Order of two Bloch levels at Γ in a hexagonal lattice with space group P3̄1m

A particle in the infinite continuum has H = −∇² + V, with

V = −0.2 C₁ − 0.1 C₂
C₁ = cos x + cos y + cos(x − y)
C₂ = cos(2x − y + z) + cos(x − 2y − z) + cos(x + y − z)

The coordinates are the phases bᵢ·r of the cell's reciprocal basis, so ∇² = ∂x² + ∂x∂y + ∂y² + 1.5∂z², with energies in units of ħ²b₁²/2m. Reciprocal vectors G = (h, j, l) have integer entries, and |G|² = h² + hj + j² + 1.5l².

At Bloch vector k = (0, 0, 0), sector A is even under (x, y, z) → (−x, −x + y, z) and (−x + y, y, −z). Sector B is even under (−x + y, y, −z), and odd under (−x, −x + y, z). Bound their lowest levels, E_A and E_B, and Δ = E_B − E_A.

Bounds and percentage ranges are rounded outwards (lower limits down, upper ones up). Percentages, and bounds on Δ for this V, come from the printed numbers.

Term by term, V ≥ v = −(0.2×3 + 0.1×3) = −0.9.

Sector A has symmetrized waves of kinetic energy 0, 1, 1.5, …, of which eight are needed.

function | kinetic energy t | mean square
f₁ = 1 | 0 | 1
f₂ = cos x + cos y + cos(x − y) | 1 | 3/2
f₃ = [cos x + cos y + cos(x − y)] cos z | 2.5 | 3/4
f₄ = cos(2x − y) + cos(x − 2y) + cos(x + y) | 3 | 3/2
f₅ = cos 2x + cos 2y + cos(2x − 2y) | 4 | 3/2
f₆ = cos(2x − y + z) + cos(x − 2y − z) + cos(x + y − z) | 4.5 | 3/2
f₇ = [cos 2x + cos 2y + cos(2x − 2y)] cos z | 5.5 | 3/4
f₈ = cos(3x − 2y + z) + cos(3x − y + z) + cos(2x − 3y − z) + cos(2x + y − z) + cos(x − 3y − z) + cos(x + 2y − z) | 8.5 | 3

C₁f₁ = f₂
C₂f₁ = f₆
Vf₁ = −0.2 f₂ − 0.1 f₆
C₁f₂ = (3/2) f₁ + f₂ + f₄ + (1/2) f₅
C₂f₂ = f₃ + f₇ + (1/2) f₈
Vf₂ = −0.3 f₁ − 0.2 f₂ − 0.1 f₃ − 0.2 f₄ − 0.1 f₅ − 0.1 f₇ − 0.05 f₈

So f₁ has energy θ = 0, and squared couplings (after normalization) w₂ = 0.2²×(3/2) = 0.06 and w₆ = 0.1²×(3/2) = 0.015. Orthogonal to f₁ and f₂, H ≥ t + v ≥ 1.5 − 0.9 = 0.6. So E = −0.075 is a lower bound if the Schur complement of H − E on f₁ and f₂ is nonnegative. Each other function lowers that by at most the product of its couplings over t + v − E, which leaves [[a, b], [b, c]], with
a = 0.075 − 0.015/3.675 ≥ 0.0709
c = 1.3125 − 0.0075/1.675 − 0.06/2.175 − 0.015/3.175 − 0.0075/4.675 − 0.0075/7.675 ≥ 1.2731
b = −0.3
As a > 0 and ac ≥ b², E_A ≥ −0.075. From above, f₁ + u f₂ has energy (−0.6 u + 1.2 u²)/(1 + 1.5 u²), and u = 0.23 gives E_A ≤ −0.069.

Sector B starts at t = 1, 2.5, 4, …, of which nine are needed.

function | t | mean square
g₁ = sin x − sin y − sin(x − y) | 1 | 3/2
g₂ = [sin x − sin y − sin(x − y)] cos z | 2.5 | 3/4
g₃ = sin 2x − sin 2y − sin(2x − 2y) | 4 | 3/2
g₄ = [sin 2x − sin 2y − sin(2x − 2y)] cos z | 5.5 | 3/4
g₅ = sin(3x − 2y) − sin(3x − y) + sin(2x − 3y) − sin(2x + y) − sin(x − 3y) + sin(x + 2y) | 7 | 3
g₆ = [sin x − sin y − sin(x − y)] cos 2z | 7 | 3/4
g₇ = sin(3x − 2y + z) − sin(3x − y + z) + sin(2x − 3y − z) − sin(2x + y − z) − sin(x − 3y − z) + sin(x + 2y − z) | 8.5 | 3
g₈ = [sin 2x − sin 2y − sin(2x − 2y)] cos 2z | 10 | 3/4
g₉ = sin(3x − 2y + 2z) − sin(3x − y + 2z) + sin(2x − 3y − 2z) − sin(2x + y − 2z) − sin(x − 3y − 2z) + sin(x + 2y − 2z) | 13 | 3

C₁g₁ = −g₁ + (1/2) g₃
C₂g₁ = g₂ − g₄ − (1/2) g₇
Vg₁ = 0.2 g₁ − 0.1 g₂ − 0.1 g₃ + 0.1 g₄ + 0.05 g₇
C₁g₂ = −g₂ + (1/2) g₄
C₂g₂ = (1/2) g₁ − (1/2) g₃ − (1/4) g₅ + (1/2) g₆ − (1/2) g₈ − (1/4) g₉
Vg₂ = −0.05 g₁ + 0.2 g₂ + 0.05 g₃ − 0.1 g₄ + 0.025 g₅ − 0.05 g₆ + 0.05 g₈ + 0.025 g₉

Here θ = 1 + 0.2 = 1.2, and w₂ = 0.1²/2 = 0.005, w₃ = 0.1² = 0.01, w₄ = 0.1²/2 = 0.005 and w₇ = 0.05²×2 = 0.005. Keeping g₁ and g₂, with E = 1.1897 below 4 − 0.9:
a = 0.0103 − 0.01/1.9103 − 0.005/3.4103 − 0.005/6.4103 ≥ 0.00281
c = 0.75515 − 0.0025/1.9103 − 0.005/3.4103 − 0.0025/4.9103 − 0.00125/7.9103 − 0.00125/10.9103 ≥ 0.75159
|b| = |−0.05 + 0.005/1.9103 + 0.005/3.4103| ≤ 0.04592
As a > 0 and ac ≥ b², E_B ≥ 1.1897. From above, g₁ + u g₂ has energy (1.2 − 0.1 u + 1.35 u²)/(1 + 0.5 u²), and u = 0.067 gives E_B ≤ 1.1967.

So far 1.2587 ≤ Δ ≤ 1.2717, which already puts A lower. Now let P project on a sector's n functions of least kinetic energy, listed above or not. Ritz's upper bound ignores the rest. Schur's lower bound keeps the couplings to them, but lowers V to −0.9 among them. Aronszajn's lowers W = V + 0.9 ≥ 0 to WP(PWP)⁻¹PW, and also bounds the second level, which Temple's inequality needs.

sector | n | Ritz (upper) | Schur | Aronszajn | Temple | (upper − best lower)/splitting | time
A | 1 | 0.00 | −0.21 | −0.18 | −0.23 | 14% | 5 ms
A | 3 | −0.0690 | −0.0749 | −0.0747 | −0.0899 | 0.45% | 4 ms
A | 8 | −0.07353 | −0.07374 | −0.07373 | −0.07481 | 0.016% | 5 ms
A | 18 | −0.07370793 | −0.07370874 | −0.07370873 | −0.07371806 | 6.3×10⁻⁵% | 5 ms
B | 1 | 1.200 | 1.180 | 1.180 | 1.139 | 1.6% | 3 ms
B | 3 | 1.1934 | 1.1912 | 1.1912 | 1.1870 | 0.17% | 3 ms
B | 8 | 1.1916742 | 1.1916696 | 1.1916696 | 1.1916470 | 0.00036% | 3 ms

Hence 1.26537753 ≤ Δ ≤ 1.26538293, and A is lower. Among all the levels at this k (uncertified), E_A is band 1 and E_B is band 7.

First-order perturbation theory gives Δ = 1.2. Second order gives 0 − 0.06/1 − 0.015/4.5 ≈ −0.0633333 for A, which is provably too high, by about 0.82% of |Δ|. For B it gives 1.2 − 0.005/1.5 − 0.01/3 − 0.005/4.5 − 0.005/7.5 ≈ 1.1915556, which is provably too low, by 0.0090% to 0.0094% of |Δ|.

With λV in place of V, the two unrounded second-order sums predict Δ ≈ 1 + 0.2 λ + 0.05489 λ².

λ | predicted | certified Δ
−1 | 0.855 | [0.843, 0.844]
0.25 | 1.05 | [1.05, 1.06]
0.5 | 1.11 | [1.11, 1.12]
1 | 1.25 | [1.26, 1.27]
2 | 1.62 | [1.67, 1.68]
4 | 2.68 | [2.74, 2.75]